# Second-order perturbation theory made rigorous with dressed annihilators: 4 electrons in 5 orbitals of the molecule C#CC(=S)S

The molecule C₃H₂S₂ (SMILES C#CC(=S)S, with its heavy atoms numbered from the left). It lies in the xy plane. Bond lengths in Å: C1–C2 1.20. We keep 4 electrons in 5 localized RHF/6-31G orbitals, and freeze the other 48. Filled in the mean field: 1 = σ(C1–C2), 2 = π(C1–C2). Empty: 3 = πz*(C1–C2), 4 = π*(C1–C2), 5 = σ*(C1–C2).

H = Σ h_pq E_pq + ½ Σ (pq|rs) (E_pq E_rs − δ_qr E_ps), where E_pq = a†_p↑ a_q↑ + a†_p↓ a_q↓. It is defined by these rounded integrals, in units of 10 millihartree, with h_pq = h_qp and (pq|rs) = (qp|rs) = (rs|pq). Any others are zero.
h11 = −282, h22 = −193, h33 = −164, h44 = −159, h55 = −115, h24 = 1
(11|11) = 76, (11|22) = 54, (11|33) = 53, (11|44) = 54, (11|55) = 73, (22|22) = 48, (22|33) = 45, (22|44) = 49, (22|55) = 54, (33|33) = 51, (33|44) = 47, (33|55) = 56, (44|44) = 52, (44|55) = 57, (55|55) = 75
(12|12) = 8, (13|13) = 3, (14|14) = 3, (15|15) = 14, (23|23) = 1, (24|24) = 14, (25|25) = 3, (34|34) = 2, (35|35) = 5, (45|45) = 5
(11|24) = −1, (33|15) = 1, (33|24) = 1, (44|15) = −1, (44|24) = −1, (55|24) = −1
(12|45) = 6, (13|35) = 1, (14|25) = 3, (15|24) = 11

Proved bounds are rounded outwards, and the gaps between them come from the printed numbers. Means, estimates and other approximate numbers below are rounded one at a time, so a list of them can miss its exact total in the last digit, and one that shows as zero may just be small.

The aim is to bound the lowest energy E of 4 electrons from below. The plan, which follows Hastings, is to square operators that annihilate the ground state to first order in the repulsion. Write E12 for E_pq with p = 1 and q = 2, n1 = E11, T12 = E12 + E21, a1 = a_1↑ and |A|² = A†A.

## Normal order about the mean field

The mean-field determinant Φ = |22000⟩ has the energy −626, which is worked out below. Let i and j run over its filled orbitals and a and b over its empty ones, and count holes and excited electrons by x1 = 2 − n1, x2 = 2 − n2, x3 = n3, x4 = n4 and x5 = n5. Then
H = −626 + F + V + V† + W,
where V = ½ Σ (ia|jb) E_ai E_bj excites two electrons:
V = 1.5 E31² + 1.5 E41² + 3 E41E52 + 7 E51² + 11 E51E42 + 0.5 E32² + 7 E42² + 1.5 E52²
W is the rest of the repulsion, written with operators X_pq (p ≤ q) that give zero on Φ: the de-excitations E_ia, the T_ij and T_ab, and δn_p, which is n_p less its value in Φ. It is Σ (pq|rs) X_pq† X_rs, with a factor ½ on each term in which neither X is a de-excitation. That leaves a one-electron operator F. It is the Fock operator, measured from Φ,
106 x1 + 45 x2 + 28 x3 + 30 x4 + 122 x5 − T24
less the self-repulsion that W gives to a single hole or excited electron, which is ½ Σ_k (ik|kj) or ½ Σ_c (ac|cb), summed over the orbitals on its own side:
F = 64 x1 + 17 x2 − x3 + 0.5 x4 + 79.5 x5 − T24

## A trial state

H is small enough to diagonalize numerically, so we use the ground state and its energy to choose a short trial state, allowing up to seven configurations and 26 determinants in all. For an upper bound, mix these configurations, where |↑↓0↑↓⟩ means a†_1↑ a†_2↓ a†_4↑ a†_5↓ acting on the vacuum, and so on:
φ1 = |22000⟩
φ2 = |20020⟩
φ3 = |↑↑0↓↓⟩ − 2|↑↓0↑↓⟩ + |↑↓0↓↑⟩ + |↓↑0↑↓⟩ − 2|↓↑0↓↑⟩ + |↓↓0↑↑⟩
φ4 = |02002⟩
φ5 = |02200⟩
φ6 = |00022⟩
φ7 = |20002⟩
The determinant |22000⟩ has the energy −2·282 − 2·193 + 76 + 48 + 4·54 − 2·8 = −626. By the Slater–Condon rules, the lower triangle of ⟨φi|H + 626|φj⟩ is
φ1: 0
φ2: 14, 82
φ3: 66, 30, 2790
φ4: 14, 0, 30, 343
φ5: 3, 0, 0, 5, 189
φ6: 0, 14, 66, 14, 0, 423
φ7: 3, 5, −36, 8, 0, 3, 247
Take ψ = 100 φ1 − 16 φ2 − 2 φ3 − 4 φ4 − φ5 + φ6 − φ7. Then ⟨ψ|H + 626|ψ⟩ = −43411 and ⟨ψ|ψ⟩ = 10323, so E ≤ −626 − 43411/10323 ≤ −630.20.

For comparison, second-order perturbation theory lowers the energy by Σ (ia|jb)(2 (ia|jb) − (ib|ja))/(ε_a + ε_b − ε_i − ε_j). With the diagonal of the Fock matrix as ε, and one term for each set of orbitals, that is 9/268 + 9/272 + 388/303 + 196/456 + 1/146 + 196/150 + 9/334 ≈ 3.12. It is an estimate, and not a bound in either direction.

## Dropping the rest of the repulsion

W gives zero on Φ, so dropping it costs nothing at first order. But it has to be nonnegative, and the factor ½, or the rounding of the integrals, can spoil that. Add a little of some |X|², and pay for that out of F, using |E_ia|² ≤ x_i + x_a, δn_p² ≤ 2 x_p, and T_pq² ≤ 2 x_p + 2 x_q for two filled or two empty orbitals. Where W has some to spare, it can give to F instead, because an integer q has q² ≥ ±q. We tune these amounts numerically for the best bound, together with the weights of the squares in the next section.

Since the δn add up to zero, δn5 can be eliminated, and an exact Cholesky factorization of the coefficients then shows that
W + 0.3 δn1² + 2.3 δn5² − 0.8 δn3² − 0.4 δn4² ≥ 0.
The terms after W are at most 0.6 x1 − 0.8 x3 − 0.4 x4 + 4.6 x5, which comes out of F.

## Dressing the annihilators

To first order the ground state is (1 − ½ Σ t_iajb E_ai E_bj) Φ, for some amplitudes t. To that order it is annihilated by a_a + θ_a and by a_i† + θ_i, where
θ_a = Σ t_iajb a_i E_bj (summed over i, j, b) and θ_i = −Σ t_iajb a_a† E_bj (summed over a, j, b).
Square each of these with a weight w_p, and add its partner w_p |θ_p†|², and the same for spin down. The squares contain w_p x_p, which comes out of F. Their cross terms add up to exactly V + V† if
t_iajb = (ia|jb)/(w_i + w_a + w_j + w_b).
What remains is the anticommutator w_p (θ†θ + θθ†), in which the partner has cancelled the terms with six fermion operators. To bound it, expand θ = Σ c_m m, where each m is a different product of three operators that create holes or excited electrons. Each m†m + mm† is at most 1. If m and m′ have no factor in common, m† anticommutes with m′. If they share one or two factors, their cross terms are at most ½ |c c′| or |c c′| times the number of holes and excited electrons in the spin orbitals that they don't share.

The constants add up to the second-order formula with w_a in place of ε_a and −w_i in place of ε_i, so the weights should be as large as F allows. Its coefficients of x, after paying for W, are (63.4, 17, −0.2, 0.9, 74.9). There are as many holes as excited electrons, so a chemical potential can move any amount from one side to the other. Only the sums w_i + w_a matter, and the tightest limit is about w2 + w3 ≤ 16.8. It can be worth exceeding a limit, but then the leftover one-electron operator goes negative, and that is paid for below. To avoid that, some must also be kept back for the cross terms, and a term b T_pq between two filled or two empty orbitals needs the amounts kept back from them to have a product of about b² or more. We alternate between tuning and adjusting what is kept back for the cross terms, and stop after three adjustments. Tuning the weights numerically, together with the changes to W, gives
w1 = 52, w2 = 6.2, w3 = 8.6, w4 = 6.2, w5 = 82
The second-order formula then gives 9/121.2 + 9/116.4 + 388/146.4 + 196/268 + 1/29.6 + 196/24.8 + 9/176.4 ≈ 11.52.
With Σ for the sum over the two spins, and rounding up,
θ1 = −(3/121.2) a3†E31 − (3/116.4) a4†E41 − (3/146.4) a4†E52 − (14/268) a5†E51 − (11/146.4) a5†E42
52 Σ (θ1†θ1 + θ1θ1†) ≤ 1.36 + 0.31 x1 + 0.58 x2 + 0.11 x3 + 0.71 x4 + 0.59 x5
θ2 = −(1/29.6) a3†E32 − (11/146.4) a4†E51 − (14/24.8) a4†E42 − (3/146.4) a5†E41 − (3/176.4) a5†E52
6.2 Σ (θ2†θ2 + θ2θ2†) ≤ 4.09 + 0.31 x1 + 0.28 x2 + 0.13 x3 + 0.47 x4 + 0.37 x5
θ3 = (3/121.2) a1E31 + (1/29.6) a2E32
8.6 Σ (θ3†θ3 + θ3θ3†) ≤ 0.04 + 0.01 x1 + 0.01 x2
θ4 = (3/116.4) a1E41 + (3/146.4) a1E52 + (11/146.4) a2E51 + (14/24.8) a2E42
6.2 Σ (θ4†θ4 + θ4θ4†) ≤ 4.08 + 0.41 x1 + 0.39 x2 + 0.28 x4 + 0.31 x5
θ5 = (14/268) a1E51 + (11/146.4) a1E42 + (3/146.4) a2E41 + (3/176.4) a2E52
82 Σ (θ5†θ5 + θ5θ5†) ≤ 1.98 + 0.72 x1 + 0.97 x2 + 0.86 x4 + 0.43 x5

Subtracting all this leaves the one-electron operator
9.64 x1 + 8.57 x2 − 9.04 x3 − 7.62 x4 − 8.8 x5 − T24
It is zero in Φ. Filling the lowest eigenvectors of its matrix, with their eigenvalues bounded in exact arithmetic, shows that it is never below −1.27. Hence
E ≥ −626 − 1.36 − 4.09 − 0.04 − 4.08 − 1.98 − 1.27 = −638.82

The lower bound is at most 8.62 below the upper bound. Evaluating each nonnegative part in ψ shows where that slack lies.

| part | slack |
| --- | --- |
| the squares of the dressed operators | 4.81 |
| their partners | 0.23 |
| the bounds on the anticommutators | 0.37 |
| the dropped W, and the bounds on the terms added to it | 1.87 |
| the leftover one-electron operator | 1.33 |
| rounding of the total and of the rows above | 0.01 |

## Dressing the de-excitations too

The squares would vanish on the ground state, to first order, if their amplitudes were right. But moving the pair from 2 to 4 has t ≈ 0.56, against 0.16 in ψ, because its denominator is too small. The dropped W contains (ia|ia) |E_ia|², which repels the state in which both electrons have moved from i to a. So keep a part k |E_ia|² back from W, and dress it as well. Between the occupations (2, 0) and (0, 2) of i and a, |E_ia|² + t (E_ai² + E_ia²) + 2t² is at least the square 2 (t, 1)ᵀ(t, 1), and elsewhere it is nonnegative. That adds 2k to the denominator D = 2 w_i + 2 w_a of this one amplitude. If all of K = (ia|ia) could be kept, the gain would be K²/D − K²/(D + 2K).

| i → a | K | D | estimated gain |
| --- | --- | --- | --- |
| 1 → 3 | 3 | 121.2 | 0.00 |
| 1 → 4 | 3 | 116.4 | 0.00 |
| 1 → 5 | 14 | 268 | 0.07 |
| 2 → 3 | 1 | 29.6 | 0.00 |
| 2 → 4 | 14 | 24.8 | 4.19 |
| 2 → 5 | 3 | 176.4 | 0.00 |

But the more is kept, the more it costs to keep the rest of W nonnegative. In this step we consider only the de-excitations whose estimated gains are over 8% of the largest, and at most the first four of those. Try it for 2 → 4. Tuning everything again gives k = 7.4 for 2 → 4.

Since the δn add up to zero, δn5 can be eliminated, and an exact Cholesky factorization of the coefficients then shows that
W − 7.4|E24|² + 1.2 δn1² + 6.7|E15|² ≥ 0.
Apart from those kept back, the terms after W are at most 9.1 x1 + 6.7 x5, which comes out of F.

The weights from the same tuning are
w1 = 43, w2 = 5.5, w3 = 8.4, w4 = 5.5, w5 = 80
for which the second-order formula gives 9/102.8 + 9/97 + 388/134 + 196/246 + 1/27.8 + 196/36.8 + 9/171 ≈ 9.29.
With the new denominators in the θ,
43 Σ (θ1†θ1 + θ1θ1†) ≤ 1.37 + 0.32 x1 + 0.58 x2 + 0.12 x3 + 0.72 x4 + 0.6 x5
5.5 Σ (θ2†θ2 + θ2θ2†) ≤ 1.73 + 0.22 x1 + 0.18 x2 + 0.08 x3 + 0.31 x4 + 0.26 x5
8.4 Σ (θ3†θ3 + θ3θ3†) ≤ 0.04 + 0.01 x1 + 0.01 x2
5.5 Σ (θ4†θ4 + θ4θ4†) ≤ 1.73 + 0.29 x1 + 0.27 x2 + 0.19 x4 + 0.23 x5
80 Σ (θ5†θ5 + θ5θ5†) ≤ 2.3 + 0.83 x1 + 1.11 x2 + 0.99 x4 + 0.49 x5
7.4 (|E24|² + (14/36.8)(E42² + E24²)) ≥ −2.15

Subtracting all this leaves the one-electron operator
10.23 x1 + 9.35 x2 − 9.6 x3 − 7.21 x4 − 8.78 x5 − T24
It is zero in Φ. Filling the lowest eigenvectors of its matrix, with their eigenvalues bounded in exact arithmetic, shows that it is never below −0.79. Hence
E ≥ −626 − 1.37 − 1.73 − 0.04 − 1.73 − 2.3 − 2.15 − 0.79 = −636.11

The lower bound is at most 5.91 below the upper bound. Evaluating each nonnegative part in ψ shows where that slack lies.

| part | slack |
| --- | --- |
| the squares of the dressed operators | 2.15 |
| their partners | 0.11 |
| the bounds on the anticommutators | 0.35 |
| the dressed E24 | 0.82 |
| the dropped W, and the bounds on the terms added to it | 1.56 |
| the leftover one-electron operator | 0.92 |

## Result

So −636.11 ≤ E ≤ −630.20 is proved for this Hamiltonian. The window is 5.91 wide (about 59 millihartree), against the 4.2 by which the upper bound lies below the mean-field determinant. Diagonalizing in floating point gives E ≈ −630.27, which isn't part of the proof.

# The same method for 4 electrons in 5 orbitals of the molecule C#CC(=S)S with its C1–C2 bond stretched to 1.40 Å

The molecule C₃H₂S₂ (SMILES C#CC(=S)S, with its heavy atoms numbered from the left), with its C1–C2 bond stretched from 1.20 to 1.40 Å. It lies in the xy plane. We keep 4 electrons in 5 localized RHF/6-31G orbitals, and freeze the other 48. Filled in the mean field: 1 = σ(C1–C2), 2 = π(C1–C2). Empty: 3 = πz*(C1–C2), 4 = π*(C1–C2), 5 = σ*(C1–C2).

H = Σ h_pq E_pq + ½ Σ (pq|rs) (E_pq E_rs − δ_qr E_ps), where E_pq = a†_p↑ a_q↑ + a†_p↓ a_q↓. It is defined by these rounded integrals, in units of 10 millihartree, with h_pq = h_qp and (pq|rs) = (qp|rs) = (rs|pq). Any others are zero.
h11 = −257, h22 = −178, h33 = −162, h44 = −155, h55 = −142, h15 = −2
(11|11) = 70, (11|22) = 50, (11|33) = 49, (11|44) = 51, (11|55) = 69, (22|22) = 45, (22|33) = 42, (22|44) = 46, (22|55) = 51, (33|33) = 48, (33|44) = 44, (33|55) = 52, (44|44) = 50, (44|55) = 54, (55|55) = 72
(12|12) = 7, (13|13) = 3, (14|14) = 3, (15|15) = 15, (23|23) = 1, (24|24) = 14, (25|25) = 3, (34|34) = 2, (35|35) = 5, (45|45) = 5
(11|24) = −1, (22|15) = 1, (22|24) = 1, (33|15) = 2, (33|24) = 2, (44|15) = −2, (44|24) = −2, (55|24) = −1
(12|45) = 5, (13|35) = 1, (14|25) = 3, (14|45) = −1, (15|24) = 11

The aim is to bound the lowest energy E of 4 electrons from below.

## Normal order about the mean field

The mean-field determinant Φ = |22000⟩ has the energy −569, which is worked out below. Let i and j run over its filled orbitals and a and b over its empty ones, and count holes and excited electrons by x1 = 2 − n1, x2 = 2 − n2, x3 = n3, x4 = n4 and x5 = n5. Then
H = −569 + F + V + V† + W,
where V = ½ Σ (ia|jb) E_ai E_bj excites two electrons:
V = 1.5 E31² + 1.5 E41² + 3 E41E52 + 7.5 E51² + 11 E51E42 + 0.5 E32² + 7 E42² + 1.5 E52²
W is the rest of the repulsion, written with operators X_pq (p ≤ q) that give zero on Φ: the de-excitations E_ia, the T_ij and T_ab, and δn_p, which is n_p less its value in Φ. That leaves a one-electron operator F. It is the Fock operator, measured from Φ,
94 x1 + 40 x2 + 16 x3 + 22 x4 + 80 x5 − T24
less the self-repulsion that W gives to a single hole or excited electron, which is ½ Σ_k (ik|kj) or ½ Σ_c (ac|cb), summed over the orbitals on its own side:
F = 55.5 x1 + 14 x2 − 11.5 x3 − 6.5 x4 + 39 x5 − T24

## A trial state

H is small enough to diagonalize numerically, so we use the ground state and its energy to choose a short trial state, allowing up to seven configurations and 26 determinants in all. For an upper bound, mix these configurations, where |↑↓0↑↓⟩ means a†_1↑ a†_2↓ a†_4↑ a†_5↓ acting on the vacuum, and so on:
φ1 = |22000⟩
φ2 = |20020⟩
φ3 = |↑↑0↓↓⟩ − 2|↑↓0↑↓⟩ + |↑↓0↓↑⟩ + |↓↑0↑↓⟩ − 2|↓↑0↓↑⟩ + |↓↓0↑↑⟩
φ4 = |02002⟩
φ5 = |00022⟩
φ6 = |02200⟩
φ7 = |20002⟩
The determinant |22000⟩ has the energy −2·257 − 2·178 + 70 + 45 + 4·50 − 2·7 = −569. By the Slater–Condon rules, the lower triangle of ⟨φi|H + 569|φj⟩ is
φ1: 0
φ2: 14, 63
φ3: 66, 36, 2070
φ4: 15, 0, 36, 244
φ5: 0, 15, 66, 14, 303
φ6: 3, 0, 0, 5, 0, 148
φ7: 3, 5, −30, 7, 3, 0, 159
Take ψ = 500 φ1 − 96 φ2 − 14 φ3 − 28 φ4 + 9 φ5 − 9 φ6 − 8 φ7. Then ⟨ψ|H + 569|ψ⟩ = −1433101 and ⟨ψ|ψ⟩ = 262578, so E ≤ −569 − 1433101/262578 ≤ −574.45.

For comparison, second-order perturbation theory lowers the energy by Σ (ia|jb)(2 (ia|jb) − (ib|ja))/(ε_a + ε_b − ε_i − ε_j). With the diagonal of the Fock matrix as ε, and one term for each set of orbitals, that is 9/220 + 9/232 + 388/236 + 225/348 + 1/112 + 196/124 + 9/240 ≈ 4.00.

## Dropping the rest of the repulsion

W gives zero on Φ, so dropping it costs nothing at first order. But it has to be nonnegative, and the factor ½, or the rounding of the integrals, can spoil that. Add a little of some |X|², and pay for that out of F, using |E_ia|² ≤ x_i + x_a, δn_p² ≤ 2 x_p, and T_pq² ≤ 2 x_p + 2 x_q for two filled or two empty orbitals. Where W has some to spare, it can give to F instead, because an integer q has q² ≥ ±q.

Since the δn add up to zero, δn5 can be eliminated, and an exact Cholesky factorization of the coefficients then shows that
W + 1.8 δn1² + 1.4|E14|² + 0.1|E25|² − 0.5 δn2² − 3.2 δn3² − 2.1(δn1 + δn5)² ≥ 0.
Use (δn1 + δn5)² ≥ x1 − x5. The terms after W are at most 2.9 x1 − 0.4 x2 − 3.2 x3 + 1.4 x4 + 2.2 x5, which comes out of F.

## Dressing the annihilators

The constants add up to the second-order formula with w_a in place of ε_a and −w_i in place of ε_i, so the weights should be as large as F allows. Its coefficients of x, after paying for W, are (52.6, 14.4, −8.3, −7.9, 36.8). Only the sums w_i + w_a matter, and the tightest limit is about w2 + w3 ≤ 6.1. It can be worth exceeding a limit, but then the leftover one-electron operator goes negative, and that is paid for below. Tuning the weights numerically, together with the changes to W, gives
w1 = 34, w2 = 3.5, w3 = 6.7, w4 = 3.5, w5 = 49
The second-order formula then gives 9/81.4 + 9/75 + 388/90 + 225/166 + 1/20.4 + 196/14 + 9/105 ≈ 20.03.
With Σ for the sum over the two spins, and rounding up,
θ1 = −(3/81.4) a3†E31 − (3/75) a4†E41 − (3/90) a4†E52 − (15/166) a5†E51 − (11/90) a5†E42
34 Σ (θ1†θ1 + θ1θ1†) ≤ 2.39 + 0.55 x1 + 1.02 x2 + 0.17 x3 + 1.23 x4 + 1.02 x5
θ2 = −(1/20.4) a3†E32 − (11/90) a4†E51 − (14/14) a4†E42 − (3/90) a5†E41 − (3/105) a5†E52
3.5 Σ (θ2†θ2 + θ2θ2†) ≤ 7.2 + 0.49 x1 + 0.44 x2 + 0.18 x3 + 0.74 x4 + 0.6 x5
θ3 = (3/81.4) a1E31 + (1/20.4) a2E32
6.7 Σ (θ3†θ3 + θ3θ3†) ≤ 0.06 + 0.02 x1 + 0.02 x2
θ4 = (3/75) a1E41 + (3/90) a1E52 + (11/90) a2E51 + (14/14) a2E42
3.5 Σ (θ4†θ4 + θ4θ4†) ≤ 7.18 + 0.64 x1 + 0.61 x2 + 0.45 x4 + 0.5 x5
θ5 = (15/166) a1E51 + (11/90) a1E42 + (3/90) a2E41 + (3/105) a2E52
49 Σ (θ5†θ5 + θ5θ5†) ≤ 3.23 + 1.19 x1 + 1.58 x2 + 1.39 x4 + 0.72 x5

Subtracting all this leaves the one-electron operator
15.71 x1 + 7.23 x2 − 15.35 x3 − 15.21 x4 − 15.04 x5 − T24
It is zero in Φ. Filling the lowest eigenvectors of its matrix, with their eigenvalues bounded in exact arithmetic, shows that it is never below −16.24. Hence
E ≥ −569 − 2.39 − 7.2 − 0.06 − 7.18 − 3.23 − 16.24 = −605.3

The lower bound is at most 30.85 below the upper bound.

| part | slack |
| --- | --- |
| the squares of the dressed operators | 10.54 |
| their partners | 0.59 |
| the bounds on the anticommutators | 0.90 |
| the dropped W, and the bounds on the terms added to it | 3.20 |
| the leftover one-electron operator | 15.61 |
| rounding of the total and of the rows above | 0.01 |

## Dressing the de-excitations too

The squares would vanish on the ground state, to first order, if their amplitudes were right. But moving the pair from 2 to 4 has t ≈ 1.0, against 0.19 in ψ, because its denominator is too small. So keep a part k |E_ia|² back from W, and dress it as well.

| i → a | K | D | estimated gain |
| --- | --- | --- | --- |
| 1 → 3 | 3 | 81.4 | 0.01 |
| 1 → 4 | 3 | 75 | 0.01 |
| 1 → 5 | 15 | 166 | 0.21 |
| 2 → 3 | 1 | 20.4 | 0.00 |
| 2 → 4 | 14 | 14 | 9.33 |
| 2 → 5 | 3 | 105 | 0.00 |

Try it for 2 → 4. Tuning everything again gives k = 5.5 for 2 → 4.

Since the δn add up to zero, δn5 can be eliminated, and an exact Cholesky factorization of the coefficients then shows that
W − 5.5|E24|² + 1.8 δn1² + 0.8 δn3² + 0.2 δn4² + 1.4|E14|² + 4.4|E15|² − 1.8(δn2 + δn4)² ≥ 0.
Use (δn2 + δn4)² ≥ x2 − x4. Apart from those kept back, the terms after W are at most 9.4 x1 − 1.8 x2 + 1.6 x3 + 3.6 x4 + 4.4 x5, which comes out of F.

The weights from the same tuning are
w1 = 28, w2 = 0.9, w3 = 1.5, w4 = 0.9, w5 = 47
for which the second-order formula gives 9/59 + 9/57.8 + 388/76.8 + 225/150 + 1/4.8 + 196/14.6 + 9/95.8 ≈ 20.59.
With the new denominators in the θ,
28 Σ (θ1†θ1 + θ1θ1†) ≤ 2.7 + 0.61 x1 + 1.15 x2 + 0.22 x3 + 1.41 x4 + 1.17 x5
0.9 Σ (θ2†θ2 + θ2θ2†) ≤ 1.8 + 0.15 x1 + 0.13 x2 + 0.19 x3 + 0.35 x4 + 0.18 x5
1.5 Σ (θ3†θ3 + θ3θ3†) ≤ 0.14 + 0.02 x1 + 0.02 x2
0.9 Σ (θ4†θ4 + θ4θ4†) ≤ 1.72 + 0.2 x1 + 0.19 x2 + 0.14 x4 + 0.15 x5
47 Σ (θ5†θ5 + θ5θ5†) ≤ 4.13 + 1.49 x1 + 2 x2 + 1.78 x4 + 0.89 x5
5.5 (|E24|² + (14/14.6)(E42² + E24²)) ≥ −10.12

Subtracting all this leaves the one-electron operator
15.63 x1 + 11.41 x2 − 15.01 x3 − 14.68 x4 − 14.79 x5 − T24
It is zero in Φ. Filling the lowest eigenvectors of its matrix, with their eigenvalues bounded in exact arithmetic, shows that it is never below −7.2. Hence
E ≥ −569 − 2.7 − 1.8 − 0.14 − 1.72 − 4.13 − 10.12 − 7.2 = −596.81

The lower bound is at most 22.36 below the upper bound.

| part | slack |
| --- | --- |
| the squares of the dressed operators | 4.74 |
| their partners | 0.18 |
| the bounds on the anticommutators | 0.82 |
| the dressed E24 | 6.71 |
| the dropped W, and the bounds on the terms added to it | 2.95 |
| the leftover one-electron operator | 6.95 |
| rounding of the total and of the rows above | 0.01 |

## Result

So −596.81 ≤ E ≤ −574.45 is proved for this Hamiltonian. The window is 22.36 wide (about 224 millihartree), against the 5.45 by which the upper bound lies below the mean-field determinant. Diagonalizing in floating point gives E ≈ −574.51, which isn't part of the proof.

# The same method for 6 electrons in 5 orbitals of lithium acetylide with its C2–C3–H angle at 180°

Lithium acetylide (C₂HLi, SMILES [Li]C#C, with its heavy atoms numbered from the left), with its C2–C3–H angle set to 180°. It lies in the xy plane. Bond lengths in Å: C2–C3 1.21. We keep 6 electrons in 5 localized RHF/cc-pVDZ orbitals, and freeze the other 10. Filled in the mean field: 1 = σ(C2–C3), 2 = π(C2–C3), 3 = πz(C2–C3). Empty: 4 = πz*(C2–C3), 5 = σ*(C2–C3).

H = Σ h_pq E_pq + ½ Σ (pq|rs) (E_pq E_rs − δ_qr E_ps), where E_pq = a†_p↑ a_q↑ + a†_p↓ a_q↓. It is defined by these rounded integrals, in millihartree, with h_pq = h_qp and (pq|rs) = (qp|rs) = (rs|pq). Any others are zero.
h11 = −3643, h22 = −2572, h33 = −2572, h44 = −2319, h55 = −2012, h15 = 17, h34 = 6
(11|11) = 763, (11|22) = 527, (11|33) = 527, (11|44) = 537, (11|55) = 713, (22|22) = 456, (22|33) = 418, (22|44) = 438, (22|55) = 518, (33|33) = 456, (33|44) = 472, (33|55) = 518, (44|44) = 521, (44|55) = 556, (55|55) = 720
(12|12) = 79, (13|13) = 79, (14|14) = 30, (15|15) = 131, (23|23) = 19, (24|24) = 13, (25|25) = 30, (34|34) = 129, (35|35) = 30, (45|45) = 48
(11|15) = −2, (11|34) = 2, (22|15) = −5, (22|34) = −3, (33|15) = −5, (33|34) = −4, (44|15) = 8, (44|34) = 13, (55|15) = 6, (55|34) = 11
(12|25) = −2, (13|14) = 1, (13|35) = −2, (13|45) = 56, (14|35) = 29, (14|45) = 3, (15|34) = 98, (35|45) = 1

The aim is to bound the lowest energy E of 6 electrons from below.

## Normal order about the mean field

The mean-field determinant Φ = |22200⟩ has the energy −10365, which is worked out below. Let i and j run over its filled orbitals and a and b over its empty ones, and count holes and excited electrons by x1 = 2 − n1, x2 = 2 − n2, x3 = 2 − n3, x4 = n4 and x5 = n5. Then
H = −10365 + F + V + V† + W,
where V = ½ Σ (ia|jb) E_ai E_bj excites two electrons:
V = 15 E41² + 29 E41E53 + 65.5 E51² + 98 E51E43 + 6.5 E42² + 15 E52² + 64.5 E43² + 15 E53²
W is the rest of the repulsion, written with operators X_pq (p ≤ q) that give zero on Φ: the de-excitations E_ia, the T_ij and T_ab, and δn_p, which is n_p less its value in Φ. That leaves a one-electron operator F. It is the Fock operator, measured from Φ,
930 x1 + 324 x2 + 324 x3 + 403 x4 + 1295 x5 − T15 − T34
less the self-repulsion that W gives to a single hole or excited electron, which is ½ Σ_k (ik|kj) or ½ Σ_c (ac|cb), summed over the orbitals on its own side:
F = 469.5 x1 + 47 x2 + 47 x3 + 118.5 x4 + 911 x5 − T15 − T34

## A trial state

H is small enough to diagonalize numerically, so we use the ground state and its energy to choose a short trial state, allowing up to seven configurations and 26 determinants in all. For an upper bound, mix these configurations, where |↑2↓↑↓⟩ means a†_1↑ a†_2↑ a†_2↓ a†_3↓ a†_4↑ a†_5↓ acting on the vacuum, and so on:
φ1 = |22200⟩
φ2 = |22020⟩
φ3 = |↑2↑↓↓⟩ − 2|↑2↓↑↓⟩ + |↑2↓↓↑⟩ + |↓2↑↑↓⟩ − 2|↓2↑↓↑⟩ + |↓2↓↑↑⟩
φ4 = |02202⟩
φ5 = |02022⟩
φ6 = |20202⟩
φ7 = |22002⟩
The determinant |22200⟩ has the energy −2·3643 − 2·2572 − 2·2572 + 763 + 456 + 456 + 4·527 + 4·527 + 4·418 − 2·79 − 2·79 − 2·19 = −10365. By the Slater–Condon rules, the lower triangle of ⟨φi|H + 10365|φj⟩ is
φ1: 0
φ2: 129, 801
φ3: 588, 252, 26982
φ4: 131, 0, 252, 3343
φ5: 0, 131, 588, 129, 4122
φ6: 30, 0, 0, 79, 0, 2402
φ7: 30, 48, −336, 79, 30, 19, 2402
Take ψ = 100 φ1 − 15 φ2 − 2 φ3 − 4 φ4 + φ5 − φ6 − φ7. Then ⟨ψ|H + 10365|ψ⟩ = −375257 and ⟨ψ|ψ⟩ = 10292, so E ≤ −10365 − 375257/10292 ≤ −10401.4.

For comparison, second-order perturbation theory lowers the energy by Σ (ia|jb)(2 (ia|jb) − (ib|ja))/(ε_a + ε_b − ε_i − ε_j). With the diagonal of the Fock matrix as ε, and one term for each set of orbitals, that is 900/2666 + 30412/2952 + 17161/4450 + 169/1454 + 900/3238 + 16641/1454 + 900/3238 ≈ 26.6.

## Dropping the rest of the repulsion

W gives zero on Φ, so dropping it costs nothing at first order. But it has to be nonnegative, and the factor ½, or the rounding of the integrals, can spoil that. Here W is nonnegative already, but we can still trade terms between it and F. We may add a little of some |X|², and pay for that out of F, using |E_ia|² ≤ x_i + x_a, δn_p² ≤ 2 x_p, and T_pq² ≤ 2 x_p + 2 x_q for two filled or two empty orbitals. Where W has some to spare, it can give to F instead, because an integer q has q² ≥ ±q.

Since the δn add up to zero, δn5 can be eliminated, and an exact Cholesky factorization of the coefficients then shows that
W + 16 δn5² − 14 δn2² − δn3² − 8 δn4² − 21(δn3 + δn4)² ≥ 0.
Use (δn3 + δn4)² ≥ −x3 + x4. The terms after W are at most −14 x2 + 20 x3 − 29 x4 + 32 x5, which comes out of F.

## Dressing the annihilators

The constants add up to the second-order formula with w_a in place of ε_a and −w_i in place of ε_i, so the weights should be as large as F allows. Its coefficients of x, after paying for W, are (469.5, 61, 27, 147.5, 879). Only the sums w_i + w_a matter, and the tightest limit is about w3 + w4 ≤ 174.5. It can be worth exceeding a limit, but then the leftover one-electron operator goes negative, and that is paid for below. Tuning the weights numerically, together with the changes to W, gives
w1 = 515, w2 = 120, w3 = 67, w4 = 67, w5 = 792
The second-order formula then gives 900/1164 + 30412/1441 + 17161/2614 + 169/374 + 900/1824 + 16641/268 + 900/1718 ≈ 92.0.
With Σ for the sum over the two spins, and rounding up,
θ1 = −(30/1164) a4†E41 − (29/1441) a4†E53 − (131/2614) a5†E51 − (98/1441) a5†E43
515 Σ (θ1†θ1 + θ1θ1†) ≤ 10.9 + 2.7 x1 + 4.9 x3 + 5.8 x4 + 4.6 x5
θ2 = −(13/374) a4†E42 − (30/1824) a5†E52
120 Σ (θ2†θ2 + θ2θ2†) ≤ 0.4 + 0.1 x4 + 0.1 x5
θ3 = −(98/1441) a4†E51 − (129/268) a4†E43 − (29/1441) a5†E41 − (30/1718) a5†E53
67 Σ (θ3†θ3 + θ3θ3†) ≤ 32.1 + 2.6 x1 + 2.3 x3 + 3 x4 + 3.2 x5
θ4 = (30/1164) a1E41 + (29/1441) a1E53 + (13/374) a2E42 + (98/1441) a3E51 + (129/268) a3E43
67 Σ (θ4†θ4 + θ4θ4†) ≤ 32.3 + 3.6 x1 + 1.2 x2 + 4.5 x3 + 2.4 x4 + 2.6 x5
θ5 = (131/2614) a1E51 + (98/1441) a1E43 + (30/1824) a2E52 + (29/1441) a3E41 + (30/1718) a3E53
792 Σ (θ5†θ5 + θ5θ5†) ≤ 16.5 + 6.9 x1 + 0.9 x2 + 8.3 x3 + 7 x4 + 3.7 x5

Subtracting all this leaves the one-electron operator
−61.3 x1 − 61.1 x2 − 60 x3 + 62.2 x4 + 72.8 x5 − T15 − T34
It is zero in Φ. Filling the lowest eigenvectors of its matrix, with their eigenvalues bounded in exact arithmetic, shows that it is never below −1. Hence
E ≥ −10365 − 10.9 − 0.4 − 32.1 − 32.3 − 16.5 − 1 = −10458.2

The lower bound is at most 56.8 below the upper bound.

| part | slack |
| --- | --- |
| the squares of the dressed operators | 34.7 |
| their partners | 1.6 |
| the bounds on the anticommutators | 2.8 |
| the dropped W, and the bounds on the terms added to it | 16.5 |
| the leftover one-electron operator | 1.2 |

## Dressing the de-excitations too

The squares would vanish on the ground state, to first order, if their amplitudes were right. But moving the pair from 3 to 4 has t ≈ 0.48, against 0.15 in ψ, because its denominator is too small. So keep a part k |E_ia|² back from W, and dress it as well.

| i → a | K | D | estimated gain |
| --- | --- | --- | --- |
| 1 → 4 | 30 | 1164 | 0.0 |
| 1 → 5 | 131 | 2614 | 0.6 |
| 2 → 4 | 13 | 374 | 0.0 |
| 2 → 5 | 30 | 1824 | 0.0 |
| 3 → 4 | 129 | 268 | 30.5 |
| 3 → 5 | 30 | 1718 | 0.0 |

Try it for 3 → 4. Tuning everything again gives k = 69 for 3 → 4.

Since the δn add up to zero, δn5 can be eliminated, and an exact Cholesky factorization of the coefficients then shows that
W − 69|E34|² + 55|E15|² − 5 δn2² − 28(δn3 + δn4)² ≥ 0.
Use (δn3 + δn4)² ≥ −x3 + x4. Apart from those kept back, the terms after W are at most 55 x1 − 5 x2 + 28 x3 − 28 x4 + 55 x5, which comes out of F.

The weights from the same tuning are
w1 = 465, w2 = 115, w3 = 63, w4 = 63, w5 = 767
for which the second-order formula gives 900/1056 + 30412/1358 + 17161/2464 + 169/356 + 900/1764 + 16641/390 + 900/1660 ≈ 74.4.
With the new denominators in the θ,
465 Σ (θ1†θ1 + θ1θ1†) ≤ 11.1 + 2.8 x1 + 5 x3 + 5.9 x4 + 4.7 x5
115 Σ (θ2†θ2 + θ2θ2†) ≤ 0.4 + 0.1 x4 + 0.1 x5
63 Σ (θ3†θ3 + θ3θ3†) ≤ 14.9 + 1.9 x1 + 1.6 x3 + 2.2 x4 + 2.3 x5
63 Σ (θ4†θ4 + θ4θ4†) ≤ 15.1 + 2.7 x1 + 0.9 x2 + 3.2 x3 + 1.7 x4 + 2 x5
767 Σ (θ5†θ5 + θ5θ5†) ≤ 18 + 7.4 x1 + x2 + 9 x3 + 7.6 x4 + 4 x5
69 (|E34|² + (129/390)(E43² + E34²)) ≥ −15.1

Subtracting all this leaves the one-electron operator
−65.3 x1 − 64.9 x2 − 62.8 x3 + 66 x4 + 75.9 x5 − T15 − T34
It is zero in Φ. Filling the lowest eigenvectors of its matrix, with their eigenvalues bounded in exact arithmetic, shows that it is never below −0.8. Hence
E ≥ −10365 − 11.1 − 0.4 − 14.9 − 15.1 − 18 − 15.1 − 0.8 = −10440.4

The lower bound is at most 39.0 below the upper bound.

| part | slack |
| --- | --- |
| the squares of the dressed operators | 15.2 |
| their partners | 0.8 |
| the bounds on the anticommutators | 2.6 |
| the dressed E34 | 5.3 |
| the dropped W, and the bounds on the terms added to it | 14.0 |
| the leftover one-electron operator | 1.0 |
| rounding of the total and of the rows above | 0.1 |

## Result

So −10440.4 ≤ E ≤ −10401.4 is proved for this Hamiltonian. The window is 39.0 millihartree wide, against the 36.4 by which the upper bound lies below the mean-field determinant. Diagonalizing in floating point gives E ≈ −10402.0, which isn't part of the proof.